Choosing N-representability conditions beyond P, Q and G: one C=O bond and two lone pairs of cyclobutanone with its O–C2 bond stretched to 1.55 Å

Cyclobutanone (C₄H₆O, SMILES O=C1CCC1, with its heavy atoms numbered from the left), with its O–C2 bond stretched from 1.20 to 1.55 Å. Its heavy atoms lie in the yz plane. We keep 8 electrons in 6 delocalized RHF/6-31G* orbitals, named by their main parts, and freeze the other 30. Filled in the mean field: 1 = σ(O–C2) + s(O), 2 = σ(O–C2) − s(O), 3 = py(O), 4 = πx(O–C2). Empty: 5 = πx*(O–C2), 6 = σ*(O–C2).

H = Σ h_pq E_pq + ½ Σ (pq|rs)(E_pq E_rs − δ_qr E_ps), where E_pq = a_p†a_q + b_p†b_q, and a and b annihilate up and down electrons. Our bounds are for this finite model, defined by these rounded integrals, with h_pq = h_qp, (pq|rs) = (qp|rs) = (rs|pq) and all others zero. All energies are in millihartree.
h11 = −5474, h22 = −4478, h33 = −4755, h44 = −4352, h55 = −3078, h66 = −3944, h12 = 176, h16 = −597, h26 = −673, h45 = −842
(11|11) = 739, (11|22) = 626, (11|33) = 709, (11|44) = 631, (11|55) = 436, (11|66) = 634, (22|22) = 618, (22|33) = 585, (22|44) = 542, (22|55) = 454, (22|66) = 598, (33|33) = 750, (33|44) = 595, (33|55) = 396, (33|66) = 575, (44|44) = 590, (44|55) = 433, (44|66) = 546, (55|55) = 539, (55|66) = 505, (66|66) = 665
(12|12) = 135, (13|13) = 136, (14|14) = 114, (15|15) = 32, (16|16) = 100, (23|23) = 35, (24|24) = 34, (25|25) = 31, (26|26) = 155, (34|34) = 29, (35|35) = 9, (36|36) = 28, (45|45) = 125, (46|46) = 27, (56|56) = 34
(11|12) = −23, (11|16) = 119, (11|26) = 117, (11|45) = 153, (22|12) = −19, (22|16) = 26, (22|26) = 54, (22|45) = 79, (33|12) = −64, (33|16) = 110, (33|26) = 132, (33|45) = 159, (44|12) = −27, (44|16) = 83, (44|26) = 78, (44|45) = 126, (55|12) = 53, (55|16) = 1, (55|26) = −70, (55|45) = −46, (66|12) = 58, (66|16) = 75, (66|26) = 11, (66|45) = 50
(12|16) = 27, (12|26) = −95, (12|45) = −70, (13|23) = −33, (13|36) = 33, (14|15) = 50, (14|24) = −15, (14|25) = −35, (14|46) = 21, (14|56) = 29, (15|24) = −20, (15|25) = −5, (15|46) = 17, (15|56) = −1, (16|26) = 56, (16|45) = 57, (23|36) = 8, (24|25) = 1, (24|56) = 19, (25|46) = 13, (25|56) = −22, (26|45) = 109, (34|35) = 15

How cheaply can we bound the energy E of the lowest singlet to within 0.2? The variational 2-RDM (two-electron reduced density matrix) lower bound, or bootstrap, is a semidefinite program. Its unknowns are the one- and two-body moments (expectation values), and it minimizes ⟨H⟩ under conditions that the true state meets. The moments that it finds, the minimizer, need not be those of any state. They can be taken real, and averaged over spin rotations and the changes of orbitals' signs that leave H unchanged. We start with the sum rules ⟨N⟩ = 8, ⟨E_pq N⟩ = 8⟨E_pq⟩ and ⟨S²⟩ = 0, and with ⟨O†O⟩ ≥ 0 for every O that removes two electrons (the P condition), adds two (Q) or moves one (G). At each step we try further conditions, going on to larger ones, up to a limit, if none gains much. We shortlist them by their results, and from that list keep the cheapest that meets the target, or else the cheapest that gains at least half as much as the best.

For orbital 1, say, α1 = a1†a1, β1 = b1†b1, α1′ = 1 − α1, n1 = E11, m1 = 2 − n1, S1 is its spin, and z1 and s1 project on zero and single occupation. A configuration lists the number of electrons in each orbital. The upper bound comes from a trial state, here the lowest singlet eigenvector, at −21723.325. Its main configurations, with their weights rounded down, are 222200 89.1%, 222110 3.0%, 222020 2.9%, 212111 2.7%, 202202 0.82%, 122111 0.37%. Numbers are computed in floating point unless they are called proved. Proved bounds are rounded outwards. Unproved energies and gains can be off by 1 in their last digit, as we round them so that they add up. Working uses the printed numbers, an expectation value given without working uses the unrounded moments, and a 0 may be a small number rounded.

Step 1. P, Q and G give −21727.681, which leaves a gap of 4.356. We show a few of the moments, rounded, in units of 10⁻⁴. We mostly pick ones that differ a lot from the trial state's, or that a test below depends on.
moment | meaning | trial state | minimizer
m4 | holes in πx(O–C2) | 1266 | 1352
n5 | electrons in πx*(O–C2) | 1273 | 1373
m2n6 | holes in orbital 2 times electrons in σ*(O–C2) | 704 | 795
m4n5 | holes in πx(O–C2) times electrons in πx*(O–C2) | 1900 | 2068
S3·S5 | spin correlation of py(O) and πx*(O–C2) | 0 | −8
E54n5 | an electron from πx(O–C2) to πx*(O–C2), times electrons in πx*(O–C2) | 520 | 600
E62E54 | electrons from orbital 2 to σ*(O–C2) and from πx(O–C2) to πx*(O–C2) | −2893 | −3184
Against the trial state, the minimizer changes the terms of H that move no electrons by +9.31. Among the others, it saves most on moving two electrons from orbital 2 and πx(O–C2) to πx*(O–C2) and σ*(O–C2) (−6.32), then an electron from πx(O–C2) to πx*(O–C2) (−2.85).

To find the numbered tests, we scan thousands of simple inequalities at the minimizer, and pick a few that it breaks, favouring short ones with a large estimated gain.

Erdahl's T1 condition is ⟨O†O + OO†⟩ ≥ 0 for any sum O of products of three annihilators. The three-body terms cancel.
(1) This tests the amplitude for moving two electrons from πx(O–C2) and πx*(O–C2) to orbital 2 and σ*(O–C2) with the T1 operators u = a4a5b5, v = a4b4a5 and w = b2a5a6, writing (u,v) for ⟨u†v + vu†⟩.
(u,u) = ⟨α4α5β5 + α4′α5′β5′⟩ = ⟨α4′ − α4′α5 − α4′β5 + α5β5⟩ = 676 − 661 − 373 + 366 = 8
(v,v) = ⟨α4β4α5 + α4′β4′α5′⟩ = ⟨α5 + α4′β4′ − α4′α5 − β4′α5⟩ = 687 + 357 − 661 − 373 = 10
(w,w) = ⟨β2α5α6 + β2′α5′α6′⟩ = ⟨β2′ − β2′α5 − β2′α6 + α5α6⟩ = 286 − 127 − 124 + 76 = 111
(u,v) = ⟨b5†b4α4′ − b5†b4α5⟩ = 296 − 300 = −4
(u,w) = ⟨−a6†b2†b5a4⟩ = 38
(v,w) = ⟨a6†b2†b4a4⟩ = 19
For O = 3u + 2v − w, (O,O) = 9(8) + 4(10) + 111 + 12(−4) − 6(38) − 4(19) = −129, which is impossible. The trial state gives 40.

(2) X = β3′ + α5 − α3′ takes integer values, so X(X − 1) ≥ 0.
⟨½X(X − 1)⟩ = ⟨α3′ − α3′β3′ − α3′α5 + β3′α5⟩ = 10 − 7 − 7 + 2 = −2, which is impossible. The trial state gives 0.

T2 is like T1, but for products of a creator followed by two annihilators.
(3) This tests the amplitude for moving an electron from orbital 1 to orbital 2 with the T2 operators u = b4†a2a6, v = b4†a1a6 and w = b6†a5a6.
(u,u) = ⟨α2β4′α6 + α2′β4α6′⟩ = ⟨α2′ − α2′β4′ − α2′α6 + β4′α6⟩ = 286 − 132 − 273 + 139 = 20
(v,v) = ⟨α1β4′α6 + α1′β4α6′⟩ = ⟨α1′ − α1′β4′ − α1′α6 + β4′α6⟩ = 49 − 21 − 46 + 139 = 121
(w,w) = ⟨α5α6β6′ + α5′α6′β6⟩ = ⟨β6 + α5α6 − α5β6 − α6β6⟩ = 335 + 76 − 157 − 146 = 108
(u,v) = ⟨−a2†a1 + a2†a1β4′ + a2†a1α6⟩ = −(−103) + (−52) + (−100) = −49
(u,w) = ⟨−a2†b6†b4a5⟩ = 38
(v,w) = ⟨−a1†b6†b4a5⟩ = 4
For O = 3u + v − w, (O,O) = 9(20) + 121 + 108 + 6(−49) − 6(38) − 2(4) = −121, which is impossible. The trial state gives 30.

Braces limit O to some orbitals. Three sets in braces give the orbitals for each of O's three factors. Doublet or quartet limits O to that spin. We can ask that a few orbitals have a positive reduced density matrix, with only the electron numbers and spins that the other orbitals can complete. Its higher moments are new unknowns, shared with any other condition on those orbitals.
A condition's cost is its number of Lagrange multipliers: one for an equation or inequality, and r(r + 1)/2 for each spin block with r rows, which makes 2034 for P, Q and G. Its least eigenvalue is that of its matrix at the current minimizer, in the moments' units, with a row for each distinct product of operators. Its gain is the rise in the bound when we add it and solve again. A density matrix has a row for each allowed state. Higher moments are chosen to make the least eigenvalue as large as possible, even where kept conditions share them.
To search for good orbitals for a type of condition, we estimate the gains of many choices, solve with up to three of the most promising, and list the best. Other candidates may just take the orbitals of a numbered test. In all we solve with 15 conditions, and list 11.
condition | cost | least eigenvalue | gain
(3) with any coefficients | 6 | −12 | 0.128
(1) with any coefficients | 6 | −10 | 0.095
density matrix of {3,5} | 15 | −0.54 | 0.026
T1 on {2,4}{4,5}{5,6} | 88 | −14 | 0.144
density matrix of {4,5,6} | 91 | −3.0 | 0.282
T2 on {4,6}†{6}{1,2,5} | 99 | −12 | 0.206
T1 on {5}{4,5,6}{1,2,4,5} | 135 | −37 | 0.659
T1 on {2,4,5,6} | 220 | −38 | 0.601
density matrices of all pairs | 225 | −0.54 | 0.072
density matrices of {1,2,6}, {2,4,6} and {4,5,6} | 273 | −3.0 | 0.847
quartet T2 on {1,2,4,5,6}†{2,5,6}{4,5,6} | 465 | −42 | 1.143
We keep T1 on {5}{4,5,6}{1,2,4,5}, and the gap falls to 3.697.

Step 2.
moment | meaning | trial state | minimizer
n5 | electrons in πx*(O–C2) | 1273 | 1349
z3 | py(O) empty | 4 | 9
m2n6 | holes in orbital 2 times electrons in σ*(O–C2) | 704 | 779
S3·S5 | spin correlation of py(O) and πx*(O–C2) | 0 | −15
E62E54 | electrons from orbital 2 to σ*(O–C2) and from πx(O–C2) to πx*(O–C2) | −2893 | −3131

(4) W = S3·S5 − S2·S3 vanishes unless py(O) has an unpaired electron. If only orbital 5 has one too, W ≥ −¾, and if only 2 has, W ≥ −¼. If both have, W is 0 in the quartet and ±½√3 in the doublets. So, rounding down, W ≥ −⅞ s3.
⟨⅞ s3 + S3·S5 − S2·S3⟩ = ⅞(15) + (−15) − 3 ≈ −4.9, which is impossible. The trial state gives 0.

(5) This tests the amplitude for moving an electron from orbital 1 to orbital 2 with the T2 operators u = b4†a2a6, v = b4†a1a6 and w = b2†a2a5.
(u,u) = ⟨α2β4′α6 + α2′β4α6′⟩ = ⟨α2′ − α2′β4′ − α2′α6 + β4′α6⟩ = 21
(v,v) = ⟨α1β4′α6 + α1′β4α6′⟩ = ⟨α1′ − α1′β4′ − α1′α6 + β4′α6⟩ = 113
(w,w) = ⟨α2β2′α5 + α2′β2α5′⟩ = ⟨α2′ − α2′β2′ − α2′α5 + β2′α5⟩ = 223
(u,v) = ⟨−a2†a1 + a2†a1β4′ + a2†a1α6⟩ = −45
(u,w) = ⟨−a6†b2†b4a5⟩ = 52
(v,w) = 0
For O = 5u + 2v − w, (O,O) = 25(21) + 4(113) + 223 + 20(−45) − 10(52) − 4(0) = −220, which is impossible. The trial state gives 80. Mixing in 220/300 ≈ 73% of the trial state would repair it, so alone it can close at most that much of the gap.

T2′ extends T2 by letting each of its two squares add its own single annihilators, on any of the same orbitals, to O.
We solve with 23 conditions, and list 12.
condition | cost | least eigenvalue | gain
(5) alone | 1 | – | 0.133
(4) alone | 1 | – | 0.038
quartet T2 on {2,6}†{4,5}{1,2,5,6} | 105 | −18 | 0.247
(4) for every choice of orbitals | 120 | – | 0.046
T1 on {2,5}{2,5,6}{4,5,6} | 146 | −8.1 | 0.044
T1 on {1,2,5,6} | 220 | −5.0 | 0.059
density matrices of {1,2,5}, {1,2,6} and {3,4,5} | 273 | −0.72 | 0.517
quartet T2 on {1,2,4,5,6}†{2,5,6}{4,5,6} | 465 | −20 | 0.528
T2 on {4,6}†{1,2,6}{2,5,6} | 484 | −14 | 0.343
quartet T2 on {1,2,4,6}†{1,4,5,6}{2,4,5,6} | 820 | −28 | 1.177
T1 on {1,2,4,5,6} | 875 | −27 | 0.830
T2′ on {1,2,4,5}†{4,5,6}{4,5,6} | 1159 | −29 | 1.516
We keep quartet T2 on {1,2,4,6}†{1,4,5,6}{2,4,5,6}, and the gap falls to 2.520.

Step 3.
moment | meaning | trial state | minimizer
m2 | holes in orbital 2 | 519 | 570
n5 | electrons in πx*(O–C2) | 1273 | 1331
n6 | electrons in σ*(O–C2) | 606 | 659
E62² | a pair from orbital 2 to σ*(O–C2) | −1804 | −1897
E62E54 | electrons from orbital 2 to σ*(O–C2) and from πx(O–C2) to πx*(O–C2) | −2893 | −3103

We solve with 14 conditions, and list 7.
condition | cost | least eigenvalue | gain
T1 on {2,4,5,6} | 220 | −9.8 | 0.068
density matrices of all pairs | 225 | −0.42 | 0.010
T1 on {2,5}{2,5,6}{1,4,5,6} | 328 | −11 | 0.090
density matrices of {1,3,4}, {2,3,4}, {3,4,5} and {3,4,6} | 364 | −0.15 | 0.020
density matrix of {2,4,5,6} | 507 | −0.96 | 0.833
T2′ on {1,2,4,5}†{4,5,6}{4,5,6} | 1159 | −17 | 0.716
T2 on {1,2,5,6}†{4,6}{2,4,5} | 1200 | −5.2 | 0.080
We keep the density matrix of {2,4,5,6}, and the gap falls to 1.687.

Step 4.
moment | meaning | trial state | minimizer
m2 | holes in orbital 2 | 519 | 549
n5 | electrons in πx*(O–C2) | 1273 | 1304
n6 | electrons in σ*(O–C2) | 606 | 642
E61E54 | electrons from orbital 1 to σ*(O–C2) and from πx(O–C2) to πx*(O–C2) | −966 | −1087
E62E54 | electrons from orbital 2 to σ*(O–C2) and from πx(O–C2) to πx*(O–C2) | −2893 | −2995
Against the trial state, the minimizer changes the terms of H that move no electrons by +3.97. Among the others, it saves most on moving two electrons from orbital 2 and πx(O–C2) to πx*(O–C2) and σ*(O–C2) (−2.08), then two electrons from orbital 1 and πx(O–C2) to πx*(O–C2) and σ*(O–C2) (−1.00), then a pair from orbital 2 to σ*(O–C2) (−0.73).

We solve with 15 conditions, and list 10.
condition | cost | least eigenvalue | gain
density matrix of {1,2,6} | 91 | −0.17 | 0.116
density matrices of {1,2,3}, {1,2,4}, {1,2,5} and {1,2,6} | 364 | −0.17 | 0.153
density matrix of {1,2,4,6} | 507 | −0.18 | 0.633
quartet T2 on {2,4,5,6}†{1,4,5,6}{2,4,5,6} | 820 | −2.2 | 0.064
T1 on {1,2,4,5,6} | 875 | −1.0 | 0.002
density matrices of {1,2,4,6} and {1,2,5,6} | 1014 | −0.24 | 0.671
T2′ on {1,2,4,5}†{4,5,6}{4,5,6} | 1159 | −4.9 | 0.320
T2 on {1,2,4,6}†{1,2}{2,4,5} | 1200 | −1.2 | 0.017
T2′ on {1,2,4,5,6}†{1,5,6}{1,5,6} | 1660 | −6.4 | 0.231
all of T1 | 2695 | −4.5 | 0.141
We keep the density matrix of {1,2,4,6}, and the gap falls to 1.054.

Step 5.
moment | meaning | trial state | minimizer
m3 | holes in py(O) | 8 | 15
n6 | electrons in σ*(O–C2) | 606 | 632
S4·S5 | spin correlation of πx(O–C2) and πx*(O–C2) | −420 | −432
E51E64 | electrons from orbital 1 to πx*(O–C2) and from πx(O–C2) to σ*(O–C2) | −87 | 38
E62E54 | electrons from orbital 2 to σ*(O–C2) and from πx(O–C2) to πx*(O–C2) | −2893 | −2948

We solve with 9 conditions, and list 6.
condition | cost | least eigenvalue | gain
density matrices of all pairs | 225 | 0.02 | 0.000
density matrix of {3,4,5,6} | 507 | −0.29 | 0.121
all of T1 | 2695 | −3.4 | 0.102
T2 on {1,2,4,5,6}†{1,2,6}{2,5,6} | 2950 | −1.6 | 0.023
T2 on {1,2,4,5,6}†{2,5,6}{1,2,4,5,6} | 6600 | −8.3 | 0.471
T2′ on {1,2,4,5,6}†{2,5,6}{1,4,5,6} | 7140 | −15 | 0.711
We keep T2 on {1,2,4,5,6}†{2,5,6}{1,2,4,5,6}, and the gap falls to 0.583.

Step 6.
moment | meaning | trial state | minimizer
m3 | holes in py(O) | 8 | 16
m3n5 | holes in py(O) times electrons in πx*(O–C2) | 2 | 14
m3n6 | holes in py(O) times electrons in σ*(O–C2) | 15 | 28
E54 | an electron from πx(O–C2) to πx*(O–C2) | −1919 | −1915
E63² | a pair from py(O) to σ*(O–C2) | −363 | −478

condition | cost | least eigenvalue | gain
density matrices of {1,2,3}, {1,2,5}, {1,3,4} and {3,4,5} | 364 | −0.12 | 0.011
quartet T2 | 4095 | −1.1 | 0.033
T2 on {1,2,4,5,6}†{1,2,5}{1,2,4,5,6} | 6600 | −0.91 | 0.030
T2′ on {1,2,4,5,6}†{2,5,6}{1,4,5,6} | 7140 | −4.6 | 0.245
We keep T2′ on {1,2,4,5,6}†{2,5,6}{1,4,5,6}, and the gap falls to 0.338.

Step 7.
moment | meaning | trial state | minimizer
m3 | holes in py(O) | 8 | 14
n6 | electrons in σ*(O–C2) | 606 | 617
m3n6 | holes in py(O) times electrons in σ*(O–C2) | 15 | 24
E63² | a pair from py(O) to σ*(O–C2) | −363 | −464
E62E45 | electrons from orbital 2 to σ*(O–C2) and from πx*(O–C2) to πx(O–C2) | 694 | 674
Against the trial state, the minimizer changes the terms of H that move no electrons by +0.87. Among the others, it saves most on moving two electrons from orbital 2 and πx*(O–C2) to πx(O–C2) and σ*(O–C2) (−0.39), then a pair from py(O) to σ*(O–C2) (−0.28), then two electrons from orbital 1 and πx(O–C2) to πx*(O–C2) and σ*(O–C2) (−0.22).

We solve with 10 conditions, and list 8.
condition | cost | least eigenvalue | gain
density matrices of all pairs | 225 | 0.01 | 0.000
T1 on {1,2,4,5,6} | 875 | −0.41 | 0.002
quartet T2 on {1,2,4,5,6} | 1275 | −0.88 | 0.020
all of T1 | 2695 | −2.2 | 0.032
quartet T2 on {1,2,4,5,6}†{1,3,4,5,6}{2,3,4,5,6} | 2850 | −0.88 | 0.020
quartet T2 | 4095 | −0.89 | 0.020
T2 on {1,2,4,5,6} | 9150 | −0.88 | 0.035
T2′ on {1,2,4,5,6} | 10455 | −1.2 | 0.143
We keep T2′ on {1,2,4,5,6}, and the gap falls to 0.195.

These seven additions cost 26164, and meet the target. Leaving out each addition in turn would lose 0.000, 0.000, 0.392, 0.068, 0.000, 0.000 and 0.143. So T2′ on {1,2,4,5,6}†{2,5,6}{1,4,5,6}, the costliest that the target can spare, could now be dropped, which would save 7140 and leave a gap of 0.195. For comparison, P, Q and G would leave 2.520 with all of T1 at a cost of 2695, or 0.464 with all of T2′ at a cost of 30201.

For the conditions that we kept, the Lagrange multipliers write H as a constant plus terms with nonnegative expectation values (a sum-of-squares certificate, too long to print). Rounding them and the trial state, checking in exact arithmetic and rounding the result outwards proves −21723.521 ≤ E ≤ −21723.324.
Evaluating the certificate in the trial state shows where the remaining gap is, rounded so as to add up: 0.032 in Q, 0.012 in G, 0.014 in the density matrix of {2,4,5,6}, 0.003 in the density matrix of {1,2,4,6} and 0.134 in T2′ on {1,2,4,5,6}. The other conditions have under 0.001 each.